Onsager's lower bound for Po⁴⁹⁺

Po⁴⁹⁺ (bromine-like polonium) has 35 electrons and a fixed nucleus, with H = Σᵢ(−½∇ᵢ² − 84/rᵢ) + W (continuum, nonrelativistic, atomic units), where W sums 1/rᵢⱼ over 595 pairs. Bound its lowest energy E by replacing W with a one-electron potential.

Bounds are rounded outwards (lower ones down, upper ones up). Gaps and percentages come from the printed numbers.

The Hartree–Fock determinant [Ar] 3d¹⁰ 4s² 4p⁵ ²P° gives E ≤ −18953. Its repulsion, 3439, is a spherical Hartree energy of 3713 less X = 274 for exchange and self-interaction. Dropping W leaves hydrogenic shells with 2, 8, 18 and 7 electrons, so E ≥ −84²(2/2 + 8/8 + 18/18 + 7/32) ≥ −22712.

Smear each electron into a unit cloud ∝ exp(−|x − xᵢ|²/s²). By Newton's theorem two clouds repel by at most 1/rᵢⱼ, and the 35 clouds minus any screening charge σ have positive Coulomb energy, a square that we drop. If σ is a sum of Gaussians with charges q and radii a,

W ≥ Σᵢu(rᵢ) − D,  u(r) = Σq erf(r/√(a² + s²))/r − 1/(√(2π)s),  D = ΣΣqq′/√(π(a² + a′²)).

The electrons are now independent, so E is at least the sum of the 35 lowest levels of −½∇² − 84/r + u, less D. One Gaussian, with q = 31.7, a = 0.12 and s = 0.038, makes u = 31.7 erf(r/√0.015844)/r − 1/(0.038√(2π)) and D = 31.7²/(0.12√(2π)) ≤ 3340.78. Sturm counts bound the levels from below, per electron: 1s² −3256.83, 2s² −639.27, 2p⁶ −631.15, 3s² −224.14, 3p⁶ −216.12, 3d¹⁰ −197.43, 4s² −118.91, 4p⁵ −115.34, so E ≥ −16112.92 − 3340.78 ≥ −19454.

Mean radii run from 0.018 to 0.36, so let each electron take, at each r, the allowed s that makes u largest. Each row refits the parameters (the first four rows start from the later ones), and its gap is measured from −18953.

Gaussians in σ | total charge | allowed widths | E ≥ | gap | gap/X | seconds
1 | 31.7 | 0.038 | −19454 | 501 | 1.83 | 1
4 | 35.16 | 0.035 | −19375 | 422 | 1.54 | 0.4
4 | 34.9 | 0.022, 0.057 | −19269 | 316 | 1.15 | 0.4
4 | 35.09 | 0.02, 0.042, 0.092 | −19243 | 290 | 1.06 | 0.7
1 | 30.5 | all | −19354 | 401 | 1.46 | 0.3
2 | 33.1 | all | −19224 | 271 | 0.989 | 0.3
3 | 34.7 | all | −19212 | 259 | 0.945 | 0.9
4 | 34.9 | all | −19210 | 257 | 0.938 | 1

Of the first row's gap, more Gaussians alone remove 16%, free widths alone 20%, and both 49%.

With the single width 0.035, (q, a) = (0.96, 0.038), (5, 0.05), (17.6, 0.12), (11.6, 0.28) gives D ≤ 3463.00 and, per electron, the lower bounds 1s² −3226.49, 2s² −630.67, 2p⁶ −618.01, 3s² −222.83, 3p⁶ −214.94, 3d¹⁰ −197.63, 4s² −113.64, 4p⁵ −110.02, so E ≥ −15911.36 − 3463.00 ≥ −19375.

The last row's (q, a) = (1.6, 0.017), (5.9, 0.048), (17.4, 0.13), (10, 0.3) gives D ≤ 3575.90 (the unrounded sum of self-energies near 60.1, 289, 929, 133 and cross terms near 209, 240, 60.1, 836, 219, 601). At a few radii, with one term for each Gaussian and the smeared electron's self-energy last, adding the terms as rounded:

r | best s | u(r) | screened charge 84 − ru
0.01 | 0.012 | 81 + 133 + 150 + 38 − 33 = 369 | 80.3
0.02 | 0.015 | 63 + 126 + 149 + 38 − 27 = 349 | 77.0
0.05 | 0.024 | 31.5 + 95.9 + 141.7 + 37.2 − 16.6 = 289.7 | 69.5
0.1 | 0.038 | 16.0 + 57.8 + 122.4 + 36.0 − 10.5 = 221.7 | 61.8
0.2 | 0.068 | 8.0 + 29.5 + 82.3 + 32.1 − 5.9 = 146.0 | 54.8
0.5 | 0.20 | 3.20 + 11.79 + 34.69 + 19.00 − 1.99 = 66.69 | 50.7
1 | 0.44 | 1.60 + 5.89 + 17.36 + 9.92 − 0.91 = 33.86 | 50.1

Its lowest levels, beside those of the bare nucleus:

subshell | electrons | −84²/2n² | level ≥ | running sum
1s | 2 | −3528 | −3176.23 | −6352.46
2s | 2 | −882 | −622.62 | −7597.70
2p | 6 | −882 | −605.57 | −11231.12
3s | 2 | −392 | −219.48 | −11670.08
3p | 6 | −392 | −211.38 | −12938.36
3d | 10 | −392 | −196.24 | −14900.76
4s | 2 | −221 | −107.34 | −15115.44
4p | 5 | −221 | −103.66 | −15633.74

So E ≥ −15633.74 − 3575.90 ≥ −19210, and the gap of 257 is 1.4% of the upper bound's size and 7.5% of the repulsion. Deleting each Gaussian in turn, without refitting, costs 55, 314, 987 and 135.

Evaluating each step in the determinant splits the gap (uncertified):

source | first row | last row
smearing | 233.6 | 113.7
square: clouds about their spherical mean | 186.7 | 141.2
square: that mean minus σ | 72.0 | 0.3
the rest: orbital relaxation, mesh and rounding | 8.7 | 1.8

The hole energy, u minus the potential of σ, stands in for exchange. Per electron:

orbital | ⟨r⟩ | s there | exchange | hole energy | ratio
1s | 0.018 | 0.014 | −29.5 | −45.0 | 1.5
2s | 0.076 | 0.031 | −12.1 | −21.0 | 1.7
2p | 0.064 | 0.028 | −12.0 | −23.5 | 2.0
3s | 0.19 | 0.065 | −5.92 | −10.7 | 1.8
3p | 0.18 | 0.061 | −5.78 | −11.4 | 2.0
3d | 0.15 | 0.052 | −5.54 | −12.1 | 2.2
4s | 0.36 | 0.13 | −2.55 | −5.39 | 2.1
4p | 0.36 | 0.13 | −2.33 | −5.55 | 2.4

Summed over the determinant's electrons, hole energies overshoot exchange by 31, 87, 109 and 22 in shells n = 1, 2, 3 and 4. The gap is 2.5 times the 4p orbital's binding energy, 102.